Temple and Lehmann bounds for the exponential-cosine screened Coulomb potential in the s wave

In the continuum in three dimensions, H = −½∇² + V(r) in atomic units, with V(r) = −e^(−0.05r) cos(0.05r)/r. Bound the lowest level E with ℓ = 0, using N-term polynomials in r times r e^(−r) or in r² times r e^(−0.3r²) as reduced radial functions. Errors are relative to the binding energy.

Bounds are rounded outwards (lower ones down, upper ones up). Errors and the gap come from the printed numbers; errors marked "under" are worst cases, rounded up.

Temple's bound, E ≥ ⟨H⟩ − σ²/(ρ − ⟨H⟩) with σ² = ⟨H²⟩ − ⟨H⟩², follows from (H − E)(H − ρ) ≥ 0. It needs a ρ above ⟨H⟩ and no higher than the rest of this sector's spectrum. Interval arithmetic shows V ≥ −1/r. That Coulomb potential, a constant plus ½[−b/r] with b = 2, adds ½[−b²/(2n + 2)²] to that constant for n nodes. It therefore has its second level at ½[−(2/4)²] ≈ −0.1250, so take ρ = −0.125. For reference, node counting gives −0.450117467 < E < −0.450117466. The tables give the N-term Ritz upper bound, that state's variance and Temple bound, and Lehmann's lower bound. Brackets give errors from the middle of the node count's interval.

For u = r e^(−r), Hu/u = 1/r − 0.5 − cos(0.05r)e^(−0.05r)/r. ⟨1/r⟩ = 1 and ⟨cos(0.05r)e^(−0.05r)/r⟩ = 672000/707281 ≈ 0.9501174215, so ⟨H⟩ ≈ −0.4501174215. The square is 1/r² − 1/r + 0.25 − 2 cos(0.05r)e^(−0.05r)/r² + cos(0.05r)e^(−0.05r)/r + cos²(0.05r)e^(−0.1r)/r², so ⟨H²⟩ ≈ 2.0000000 − 1.0000000 + 0.2500000 − 3.9001189 + 0.9501174 + 1.9026072 ≈ 0.2026057 and σ² ≈ 1.902×10⁻⁸, from unrounded values. Temple subtracts (1.902×10⁻⁸)/0.3251 ≈ 5.851×10⁻⁸.
With u normalized and ru added, the matrices of 1, H and H² are S ≈ [[1, 1.5], [1.5, 3]], H ≈ [[−0.450117, −0.67529], [−0.67529, −0.850859]] and G ≈ [[0.202606, 0.303953], [0.303953, 1.15793]]. From the unrounded entries, Ritz's equation is λ² + 0.233788484λ − 0.0973734409 ≈ 0. Lehmann's bound, the best Temple bound in the span, is the root below ρ of det(G − ρH − λ(H − ρS)), here λ² − 2.371062797λ − 1.269862551 ≈ 0.
N | Ritz | its σ² | its Temple bound | Lehmann
1 | −0.4501174215 (0.000010%) | 1.902×10⁻⁸ | −0.450117481 (3.2×10⁻⁶%) | −0.450117481 (3.2×10⁻⁶%)
2 | −0.450117447 (4.3×10⁻⁶%) | 4.44×10⁻⁸ | −0.45011759 (0.000027%) | −0.450117479 (2.8×10⁻⁶%)
3 | −0.4501174656 (under 4×10⁻⁷%) | 5.21×10⁻⁹ | −0.450117482 (3.4×10⁻⁶%) | −0.4501174681 (under 5×10⁻⁷%)
At N = 3, the Ritz state's innermost 1% of probability carries 79% of σ², and its outermost 1% carries 3%.

For u = r e^(−0.3r²), Hu/u = 0.9 − 0.18r² − cos(0.05r)e^(−0.05r)/r. ⟨r²⟩ = 5/2 = 2.5 and ⟨cos(0.05r)e^(−0.05r)/r⟩ ≈ 0.824138, so ⟨H⟩ ≈ −0.374138. The square is 0.81 − 0.324r² + 0.0324r⁴ − 1.8 cos(0.05r)e^(−0.05r)/r + 0.36r cos(0.05r)e^(−0.05r) + cos²(0.05r)e^(−0.1r)/r², so ⟨H²⟩ ≈ 0.81000 − 0.81000 + 0.33750 − 1.48345 + 0.47957 + 1.11520 ≈ 0.4488 and σ² ≈ 0.3088. Temple subtracts 0.3088/0.2491 ≈ 1.240.
Adding r²u gives S ≈ [[1, 2.5], [2.5, 10.4167]], H ≈ [[−0.374138, −0.957141], [−0.957141, −0.899805]] and G ≈ [[0.448825, 0.617091], [0.617091, 2.9869]]. From the unrounded entries, Ritz's equation is λ² + 0.00272948λ − 0.139072 ≈ 0. Lehmann's is λ² + 0.168603λ − 1.76087 ≈ 0.
N | Ritz | its σ² | its Temple bound | Lehmann
1 | −0.374 (17%) | 0.309 | −1.62 (260%) | −1.62 (260%)
2 | −0.374 (17%) | 0.302 | −1.59 (253%) | −1.414 (214%)
3 | −0.418 (7.1%) | 0.283 | −1.384 (207%) | −1.060 (135%)
4 | −0.419 (6.9%) | 0.293 | −1.416 (215%) | −1.020 (127%)
6 | −0.4319 (4.0%) | 0.2903 | −1.378 (206%) | −0.894 (99%)
8 | −0.4374 (2.8%) | 0.2847 | −1.349 (200%) | −0.830 (84%)
At N = 8 (1.3 s), the Ritz state's innermost 1% of probability carries 82% of σ², and its outermost 1% carries 1%.

With ρ = −0.125, the tables give at best −0.4501174681 ≤ E ≤ −0.4501174656, a gap of 5.6×10⁻⁷%.